Bounds on the spin states of a dimer of corner-sharing t₂g ions with four electrons

The cluster has six orbitals and four electrons, with model parameters in eV:
- ion A: orbitals xz, yz and xy at ε = 0; U = 5, J = 0.8
- ion B: orbitals xz, yz and xy at ε = −1; U = 5, J = 0.8
Each atom has Σ εᵢnᵢ + U Σ nᵢ↑nᵢ↓, plus Kanamori's (U − 5J/2)nᵢnⱼ − 2J Sᵢ·Sⱼ + J(c†ᵢ↑c†ᵢ↓cⱼ↓cⱼ↑ + h.c.) for each pair of its orbitals. The hopping −t Σσ (c†ᵢσ cⱼσ + h.c.) has t = 0.7 for A(xz)–B(xz) and A(yz)–B(yz).

E(S) is this finite model's lowest energy with total spin S, measured from 3.2 eV, the rounded minimum without hopping. Which spin is lowest, and how much of the Hilbert space does a proof need?

Bounds are rounded outwards (lower ones down, upper ones up, after a tiny safety margin that can shift even round values). Unless stated otherwise, differences and percentages come from the printed numbers, and those marked ≤ are rounded up.

Write n(s) for an atom with n electrons and spin s. The atomic multiplets used below are
- A: 0(0) at 0; 1(1/2) at 0; 2(1) at 2.6; 2(0) at 4.2 and 6.6; 3(3/2) at 7.8; 3(1/2) at 10.2 and 11.8
- B: 1(1/2) at −1; 2(1) at 0.6; 2(0) at 2.2 and 4.6; 3(3/2) at 4.8; 3(1/2) at 7.2 and 8.8; 4(1) at 15.6

Sort the states of spin S into classes by the multiplet on each atom. If a state's parts have lengths xₖ, then ⟨H⟩ ≥ Σ fₖxₖ² − 2Σ τₖₗxₖxₗ, where fₖ is class k's atomic energy and τₖₗ, for l < k, is the norm of the hopping between two classes. So this comparison matrix's lowest eigenvalue bounds E(S) from below. H also conserves the parity of the electron count in each of {A(xz), B(xz)}, {A(yz), B(yz)}, A(xy) and B(xy), so each parity sector can have its own matrix, and E(S) is at least the least of their bounds. Numerically a lowest state lies in (even, even, even, even) for S = 0, (odd, even, even, odd) for S = 1 and (odd, odd, odd, odd) for S = 2. There the matrix has 13 classes for S = 0, 10 classes for S = 1 and three classes for S = 2, of which the table lists the main ones.

class | A B | f | τ to earlier rows, S = 0 | τ to earlier rows, S = 1 | τ to earlier rows, S = 2 | x² at the bound, S = 2 | true weight
1 | 2(1) 2(1) | 0 | – | – | – | 0.803 | 0.803
2 | 1(1/2) 3(3/2) | 1.6 | no such state | 0.404 to 1 | 0.990 to 1 | 0.154 | 0.154
3 | 2(0) 2(1) | 1.6 | no such state | 0.873 to 2 | no such state | – | –
4 | 2(1) 2(0) | 1.6 | no such state | – | no such state | – | –
5 | 2(0) 2(0) | 3.2 | – | no such state | no such state | – | –
6 | 3(3/2) 1(1/2) | 3.6 | no such state | no such state | 0.990 to 1 | 0.043 | 0.043
7 | 1(1/2) 3(1/2) | 4 | 0.857 to 1, 0.904 to 5 | 0.756 to 1, 0.700 to 3, 0.783 to 4 | no such state | – | –
8 | 2(0) 2(1) | 4 | no such state | 0.467 to 2, 0.437 to 7 | no such state | – | –
9 | 1(1/2) 3(1/2) | 5.6 | 0.857 to 1, 0.719 to 5 | 0.495 to 1, 0.535 to 3, 0.350 to 4, 0.286 to 8 | no such state | – | –
10 | 2(0) 2(0) | 4.2 + 4.6 − 3.2 = 5.6 | 0.808 to 9 | no such state | no such state | – | –
11 | 2(0) 2(0) | 6.6 + 2.2 − 3.2 = 5.6 | 0.700 to 7, 0.404 to 9 | no such state | no such state | – | –
12 | 3(1/2) 1(1/2) | 6 | 0.857 to 1, 0.904 to 5, 0.700 to 10 | 0.495 to 1, 0.783 to 3, 0.350 to 4 | no such state | – | –
13 | 3(1/2) 1(1/2) | 7.6 | 0.857 to 1, 0.719 to 5, 0.404 to 10, 0.808 to 11 | 0.495 to 1, 0.535 to 3, 0.350 to 4, 0.572 to 8 | no such state | – | –
14 | 0(0) 4(1) | 12.4 | no such state | 0.808 to 2, 0.756 to 7, 0.495 to 9 | no such state | – | –

With their entries unrounded, the whole matrices' lowest eigenvalues are at least −0.5948, −0.5180 and −0.6630. Next, keep all states below a cut in f. Alone they give an upper bound. Keeping their coupling to the rest, whose own block is replaced by floors from its comparison matrix, gives a lower bound. For S = 2 the cuts keep 9, 12, 15, 15 and 15 of 15 states. The last row is a verified diagonalization, and the others took 0.3 s in all.

method | E(0) | E(1) | E(2)
classes by charge alone | ≥ −1.026 | ≥ −1.159 | ≥ −0.663
classes by multiplet | ≥ −0.646 | ≥ −0.896 | ≥ −0.663
classes by multiplet and parity | ≥ −0.595 | ≥ −0.560 | ≥ −0.663
cut at 1 eV | [−0.595, 0.001] | [−0.560, 0.001] | [−0.663, 0.001]
cut at 3 eV | [−0.595, 0.001] | [−0.418, −0.223] | [−0.663, −0.472]
cut at 6 eV | [−0.592, −0.316] | [−0.410, −0.339] | [−0.663, −0.662]
cut at 10 eV | [−0.558, −0.545] | [−0.410, −0.397] | [−0.663, −0.662]
cut at 16 eV | [−0.558, −0.552] | [−0.410, −0.409] | [−0.663, −0.662]
all states | [−0.5573, −0.5572] | [−0.4091, −0.4090] | [−0.6630, −0.6629]

For S = 2 the multiplet bound in the sector shown is tight to 10⁻⁶ eV before rounding. The ground state is a quintet, and the singlet is 105.6 to 105.8 meV higher. Given its upper bound, the rows down to classes by multiplet and parity already exclude the other spins shown.

With every hopping scaled, the bound by multiplet and parity and a numerical eigenvector give these brackets.

factor | E(0) | E(1) | E(2) | width/|E(2)|
0.25 | [−0.03369, −0.03352] | [−0.0317, −0.0228] | [−0.05380, −0.05379] | ≤0.02%
0.5 | [−0.1382, −0.1355] | [−0.131, −0.093] | [−0.20054, −0.20053] | ≤0.01%
1.5 | [−1.411, −1.262] | [−1.306, −0.973] | [−1.23415, −1.23414] | ≤0.01%
2 | [−2.512, −2.189] | [−2.290, −1.714] | [−1.85377, −1.85376] | ≤0.01%